Exact dimer ground states of a spin-(3/2, 3/2, ½) chain with one dimer and a lone spin per cell

Each cell n ∈ ℤ has spins aₙ, bₙ and cₙ of lengths 3/2, 3/2 and ½ (ħ = 1), in that order. With Tₙ = aₙ + bₙ,

H = D + λV, D = Σₙ 0.5 Tₙ², V = Σₙ [aₙ·Tₙ₊₁ + bₙ·Tₙ₊₁ + cₙ·Tₙ₊₁].

Singlets on these dimers have energy 0. Bracket the range −λ₋ ≤ λ ≤ λ₊ in which no state is lower.

Bounds are rounded outwards (lower ones down, upper ones up), but values after ≈ are rounded to the nearest. Percentages come from the printed bounds.

If C is a spin, or a sum of spins, outside a dimer of total spin T, and has length at most ℓ, then −r T²/2 ≤ C·T ≤ ℓ T²/2, with r = 1 for ℓ = ½ and ℓ + 1 otherwise, the triplet being the worst case. H ≥ 0 as long as each dimer's term in D pays for its terms in λV.

For λ > 0, the terms of V, grouped by dimer, obey (aₙ₋₁ + bₙ₋₁ + cₙ₋₁)·Tₙ ≥ −(9/2) Tₙ²/2, so λ₊ ≥ 2/9. H is also the sum of the translates of

0.25 T₁² + 0.25 T₂² + λ[a₁·T₂ + b₁·T₂ + c₁·T₂],

which on a₁…b₂ first turns negative at |λ| = 0.4000 for total spin ½, 0.5000 for 3/2, 0.6316 for 5/2 and 1.0000 for 7/2 (and no sooner for any other), so λ₊ ≥ 0.4.

Any state with ⟨λV⟩ < 0 wins once |λ| > ⟨D⟩/|⟨V⟩|. Trial states that gained little or nothing are left out. As a product state that repeats every two cells, point a₁, b₁, c₁ up and a₂, b₂, c₂ down. Per cell this has ⟨D⟩ = 6 and ⟨V⟩ = −21/2, so λ₊ ≤ 4/7 ≈ 0.5714. Matrix-product states of bond dimension χ give λ₊ ≤ 5.9842/11.5768 ≤ 0.517 (χ = 4), 5.9978/11.7179 ≤ 0.5119 (χ = 8) and 5.9996/11.7399 ≤ 0.5111 (χ = 16). Sharing each term among its copies in a cluster, equally or optimally, gives these lower bounds on λ₊:

best cluster tried of each length | equal shares | optimized | short of 0.5111 by | time
a₁…b₂ | 0.3999 | 0.4 | 22% | 0.06 s
a₁…c₂ | 0.3999 | 0.3999 | 22% | 0.07 s
b₁…b₃ | 0.320 | 0.405 | 21% | 0.8 s
b₁…c₃ | 0.320 | 0.405 | 21% | 3 s

So 0.405 ≤ λ₊ ≤ 0.5111. The lower bound comes from the row b₁…b₃, and the upper from the state with χ = 16, by separate certificates that are not printed.

For λ < 0, the terms of −V, grouped by dimer, obey −(aₙ₋₁ + bₙ₋₁ + cₙ₋₁)·Tₙ ≥ −(7/2) Tₙ²/2, so λ₋ ≥ 2/7. H is also the sum of the translates of

0.25 T₁² + 0.25 T₂² + λ[a₁·T₂ + b₁·T₂ + c₁·T₂],

which on a₁…b₂ first turns negative at |λ| = 0.6667 for total spin 5/2, 0.6000 for 9/2, 0.6000 for 11/2 and 4/7 for 13/2 (and no sooner for any other), so λ₋ ≥ 4/7.

As a product state that repeats every cell, point a₁, b₁, c₁ up. Per cell this has ⟨D⟩ = 6 and ⟨V⟩ = 21/2, so λ₋ ≤ 4/7 ≈ 0.5714. So λ₋ = 4/7 exactly.